Order of two Bloch levels at R in a simple cubic lattice with space group Pm3̄m

A particle in the infinite continuum has H = −∇² + V, with

V = 0.8 C₁ − 0.8 C₂
C₁ = cos(x + y) + cos(x − y) + cyclic
C₂ = cos 2x cos y + cos 2x cos z + cyclic

Lengths are in units of a/2π and energies of (2πħ/a)²/2m, for a cube of side a. Reciprocal vectors G = (h, j, l) have integer entries, and |G|² = h² + j² + l².

At Bloch vector k = (1/2, 1/2, 1/2), sector A is even under (x, y, z) → (−z, y, −x) and (x, −z, −y), and odd under (−x, y, z). Sector B is even under (x, y, −z) and (−y, −x, z), and odd under (x, −y, z). Bound their lowest levels, E_A and E_B, and Δ = E_B − E_A. “+ cyclic” adds the two images, under x → y → z → x, of all the terms before it in its sum.

Bounds are rounded outwards (lower ones down, upper ones up), and each term in a sum's upper bound is rounded up. Percentages, and bounds on Δ for this V, come from the printed numbers.

Term by term V ≥ −(0.8×6 + 0.8×6) = −9.6, and subdividing the cell proves V ≥ v = −3.21.

Sector A has symmetrized waves of kinetic energy 0.75, 2.75, 4.75, …, of which five are needed.

function | kinetic energy t | mean square
f₁ = sin(x/2) sin(y/2) sin(z/2) | 0.75 | 1/8
f₂ = sin(3x/2) sin(y/2) sin(z/2) + cyclic | 2.75 | 3/8
f₃ = sin(3x/2) sin(3y/2) sin(z/2) + cyclic | 4.75 | 3/8
f₄ = sin(5x/2) sin(y/2) sin(z/2) + cyclic | 6.75 | 3/8
f₅ = sin(5x/2) sin(3y/2) sin(z/2) + sin(5x/2) sin(y/2) sin(3z/2) + cyclic | 8.75 | 3/4

C₁f₁ = (3/2) f₁ − f₂ + (1/2) f₃
C₂f₁ = (1/2) f₂ − (1/2) f₃ − (1/2) f₄ + (1/4) f₅
Vf₁ = 1.2 f₁ − 1.2 f₂ + 0.8 f₃ + 0.4 f₄ − 0.2 f₅

So f₁ has energy θ = 0.75 + 1.2 = 1.95, and squared couplings (after normalization) w₂ = 1.2²×3 = 4.32, w₃ = 0.8²×3 = 1.92, w₄ = 0.4²×3 = 0.48 and w₅ = 0.2²×6 = 0.24. W = V − v is nonnegative with mean 4.41 in f₁, so Cauchy–Schwarz gives W ≥ |Wf₁⟩⟨Wf₁|/⟨f₁, Wf₁⟩ (Aronszajn). This rank-one term lifts the lowest level of −∇² + v from −2.46 to at least E, for any E between that and the next level, −0.46, at which Σ w/(t + v − E) ≤ 4.41²/(E + 2.46) − 4.41. At E = −1 the left side is 4.32/0.54 + 1.92/2.54 + 0.48/4.54 + 0.24/6.54 ≤ 8.000 + 0.756 + 0.106 + 0.037 = 8.899 and the right is at least 8.91, so E_A ≥ −1. V averages 2 in f₂, so f₁ + u f₂ has energy (1.95 − 7.2 u + 14.25 u²)/(1 + 3 u²), and u = 0.31 gives E_A ≤ 0.85.

Sector B starts at t = 0.75, 2.75, 2.75, …, of which eight are needed.

function | t | mean square
g₁ = sin(x/2) sin(y/2) cos(z/2) | 0.75 | 1/8
g₂ = sin(x/2) sin(y/2) cos(3z/2) | 2.75 | 1/8
g₃ = sin(3x/2) sin(3y/2) cos(z/2) | 4.75 | 1/8
g₄ = sin(3x/2) sin(y/2) cos(3z/2) + sin(x/2) sin(3y/2) cos(3z/2) | 4.75 | 1/4
g₅ = sin(x/2) sin(y/2) cos(5z/2) | 6.75 | 1/8
g₆ = sin(5x/2) sin(3y/2) cos(z/2) + sin(3x/2) sin(5y/2) cos(z/2) | 8.75 | 1/4
g₇ = sin(5x/2) sin(y/2) cos(3z/2) + sin(x/2) sin(5y/2) cos(3z/2) | 8.75 | 1/4
g₈ = sin(3x/2) sin(y/2) cos(5z/2) + sin(x/2) sin(3y/2) cos(5z/2) | 8.75 | 1/4

C₁g₁ = −(1/2) g₁ − g₂ + (1/2) g₃ + (1/2) g₄
C₂g₁ = −(1/2) g₂ − (1/2) g₃ − (1/2) g₅ + (1/4) g₆ + (1/4) g₇ + (1/4) g₈
Vg₁ = −0.4 g₁ − 0.4 g₂ + 0.8 g₃ + 0.4 g₄ + 0.4 g₅ − 0.2 g₆ − 0.2 g₇ − 0.2 g₈

Here θ = 0.75 − 0.4 = 0.35, and w₂ = 0.4² = 0.16, w₃ = 0.8² = 0.64, w₄ = 0.4²×2 = 0.32, w₅ = 0.4² = 0.16, w₆ = 0.2²×2 = 0.08, w₇ = 0.2²×2 = 0.08 and w₈ = 0.2²×2 = 0.08. Now W has mean 2.81, and E = −0.63 lies between −2.46 and −0.46. The sum is 0.16/0.17 + 0.96/2.17 + 0.16/4.17 + 0.24/6.17 ≤ 0.942 + 0.443 + 0.039 + 0.039 = 1.463, against 2.81²/1.83 − 2.81 ≥ 1.504, so E_B ≥ −0.63. V averages 0 in g₃, so g₁ + u g₃ has energy (0.35 + 1.6 u + 4.75 u²)/(1 + u²), and u = −0.18 gives E_B ≤ 0.21.

So far −1.48 ≤ Δ ≤ 1.21, which leaves the order open. Now let P project on a sector's n functions of least kinetic energy, listed above or not. Ritz's upper bound ignores the rest. Schur's lower bound keeps the couplings to them, but lowers V to −3.21 among them. Aronszajn's lowers W = V + 3.21 ≥ 0 to WP(PWP)⁻¹PW, and also bounds the second level, which Temple's inequality needs.

sector | n | Ritz (upper) | Schur | Aronszajn | Temple | (upper − best lower)/splitting | time
A | 1 | 1.95 | −1.85 | −1.00 | no bound | 504% | 6 ms
A | 3 | 0.76 | 0.57 | 0.61 | 0.48 | 26% | 6 ms
A | 7 | 0.686 | 0.674 | 0.675 | 0.654 | 1.9% | 6 ms
A | 16 | 0.677897 | 0.677809 | 0.677813 | 0.677352 | 0.014% | 7 ms
A | 39 | 0.67782673 | 0.67782665 | 0.67782665 | 0.67782590 | 1.4×10⁻⁵% | 10 ms
B | 1 | 0.35 | −0.74 | −0.63 | no bound | 167% | 5 ms
B | 3 | 0.30 | −0.29 | −0.16 | −0.73 | 79% | 5 ms
B | 8 | 0.117 | 0.077 | 0.080 | 0.009 | 6.3% | 6 ms
B | 22 | 0.09278 | 0.09203 | 0.09205 | 0.08791 | 0.12% | 7 ms
B | 50 | 0.0921739 | 0.0921700 | 0.0921701 | 0.0921241 | 0.00065% | 12 ms

Hence −0.58565663 ≤ Δ ≤ −0.58565275, and B is lower. Among all the levels at this k (uncertified), E_A is band 7 and E_B is shared by bands 4 to 6.

First-order perturbation theory gives Δ = −1.6. Second order gives 1.95 − 4.32/2 − 1.92/4 − 0.48/6 − 0.24/8 ≈ −0.800 for A, which is provably too low, by about 252% of |Δ|. For B it gives 0.35 − 0.16/2 − 0.96/4 − 0.16/6 − 0.24/8 ≈ −0.027, which is provably too low, by about 20% of |Δ|.

With λV in place of V, the two unrounded second-order sums predict Δ ≈ −1.6 λ + 2.373 λ².

λ | predicted | certified Δ
−1 | 3.97 | [3.35, 3.36]
0.25 | −0.252 | [−0.284, −0.283]
0.5 | −0.207 | [−0.431, −0.430]
1 | 0.773 | [−0.586, −0.585]
2 | 6.29 | [−0.778, −0.777]
4 | 31.6 | [−1.28, −1.27]